The dipole moment μ_z of sextet CrF from density matrices under an energy cap

CrF has a bond of 1.79 Å, with z pointing from Cr to F. Ĥ is the Coulomb Hamiltonian of 11 electrons (22 more are frozen) in 9 orbitals: 8σ² 3π⁴ 9σ¹ 4π² 1δ² of Hartree–Fock (ROHF) in def2-TZVP, and the virtual combination closest to the MINAO space. Its rounded integrals define a finite-basis problem, not the continuum one. Energies are in mEh, with totals counted from E(ROHF) = −1142.859 Eh. The spin-averaged Fock levels are 8σ −579 (94% on F), 3π −555 (98% on F), 9σ −111 (98% on Cr), 4π −104 (98% on Cr), 1δ −94 (100% on Cr) and 10σ 273 (93% on Cr). Percentages are uncertified weights of orbitals on atoms and, below, of vectors in excitations i → a of the ROHF determinant (only the largest are listed).

ψ is the lowest of 192 ⁶A₁ states (in C₂v), and A is the dipole moment μ_z, Σqz over all charges q, about the centre of nuclear charge (in D). Operators are projected on these states. Enclose ⟨A⟩ in ψ by semidefinite programs over the 498 elements of the spin-averaged one- and two-electron density matrices, given the electron number N, the spin S and an upper bound U on the energy. Only the mean of S² is imposed, which is weaker than working in the state of largest S_z. Bounds are rounded outwards. Widths are taken from the printed bounds; other table entries, intermediate steps and diagnostics use unrounded values.

The one-electron matrix of A has the rounded eigenvalues −6.37, −6.13 (×2), 2.28, 2.35 (×2), 2.53 (×2), 5.19, and the frozen electrons add 17.75. Filling the unrounded ones from either end with 8 up spins and 3 down spins gives A₋ = −7.5 ≤ A ≤ A₊ = 33. Shell by shell, ROHF gives 17.747 (frozen electrons) − 2×6.001 (8σ) − 4×6.040 (3π) + 4.885 (9σ) + 2×2.441 (4π) + 2×2.350 (1δ) ≈ −3.95. Every state has ⟨O†O⟩ ≥ 0 for O ~ aa (D), a†a† (Q) and a†a (G), and ⟨O†O + OO†⟩ ≥ 0 for aaa (T1) and a†aa (T2). For O ~ a†a that keep its spin and spatial symmetry, the eigenstate ψ also obeys 8 Brillouin equations ⟨[Ĥ, O]⟩ = 0 (B) and, being the lowest, stability, ⟨[O†, [Ĥ, O]]⟩ ≥ 0 (St). So ⟨A⟩ lies between the extremes of A over all density matrices that pass these tests and have ⟨Ĥ⟩ ≤ U; no gap is needed. With U = −3.18, from full CI, verified dual solutions give these intervals, whose widths are in units of 0.149, the distance from ROHF's −3.948 to the uncertified true −3.799:
conditions | largest block | seconds | energy ≥ | ⟨A⟩ | width
D and occupations ≤ 2 | 17 | 0.39 | −10974 | [−7.9, 28.0] | 240
DQ | 17 | 0.82 | −199 | [−7.5, 12.1] | 130
DQG | 25 | 2.1 | −5.4 | [−4.15, −3.19] | 6.4
DQG + B | 25 | 1.7 | −5.4 | [−3.89, −3.41] | 3.2
DQG + T1 + T2 | 196 | 77 | −3.51 | [−3.96, −3.61] | 2.3
DQG + T1 + T2 + B | 196 | 80 | −3.51 | [−3.85, −3.71] | 0.94

B removes 50% of the DQG width. It cannot raise the energy bound, since the relaxed set is closed under orbital rotations. T1 and T2 take the distance from that bound to U from 2.22 to 0.33, for which a square-root law predicts a width of 0.96×√(0.33/2.22) ≈ 0.37; it is 0.35. Keeping occupations between 0 and 2, DQG + B gives [−5.2, −2.5] without D, [−4.0, −1.0] without Q and [−7.0, 11.3] without G.

On states of this N and S, with the squares O†O sorted by O's spin, the DQG certificates read, with rounded multipliers, A + 4.15 ⪰ 0.0997(U − Ĥ) + squares, whose mean in ψ includes 61% from singlet G, 15% from triplet Q and 13% from singlet D; and −3.19 − A ⪰ 0.118(U − Ĥ) + squares, whose mean in ψ includes 68% from singlet G, 9.3% from triplet Q and 9.3% from singlet D. DQG's extreme one-electron density matrices (uncertified) differ most in:
element | of A | at the minimum | in ψ | at the maximum
8σ–10σ | 1.76 | −0.025 | 0.028 | 0.113
9σ–10σ | 0.82 | −0.076 | −0.007 | 0.026
3π–4π | 0.86 | −0.003 | 0.006 | 0.028
8σ–9σ | 0.42 | −0.007 | −0.001 | 0.008
The minimum has |⟨[Ĥ, O]⟩| = 66 for the rotation of 8σ into 10σ, and a violated doublet T2 condition, led by a†(8σ) a(8σ) a(10σ). The maximum has |⟨[Ĥ, O]⟩| = 74 for the rotation of 8σ into 10σ, and a violated doublet T2 condition, led by a†(8σ) a(8σ) a(10σ).

Looser caps give these intervals, beside the extremes over genuine states under the same cap:
cap U | all ⁶A₁ states (uncertified) | DQG | DQG + B | DQG + B + St
none | – | [−7.5, 36.9] | [−6.9, 36.9] | [−5.6, 25.8]
0 (ROHF) | [−4.3, −3.2] | [−4.4, −2.8] | [−3.97, −3.22] | [−3.97, −3.22]
−3.0 (CISD) | [−3.93, −3.67] | [−4.17, −3.17] | [−3.90, −3.39] | [−3.90, −3.39]
−3.18 (full CI) | [−3.822, −3.777] | [−4.15, −3.19] | [−3.89, −3.41] | [−3.89, −3.41]

Under the ROHF cap, DQG + B gives a narrower interval than perfect knowledge of which density matrices belong to states would. With no cap, B and St leave 71% of DQG's interval, and B alone 99%. The ROHF value, −3.948, is first excluded by DQG + B, and DQG + T1 + T2 + B proves that correlation in this space raises ⟨A⟩ by 0.09 to 0.24 D. ⟨A⟩ is negative, as DQG is the first to prove, so that the F end is the negative one.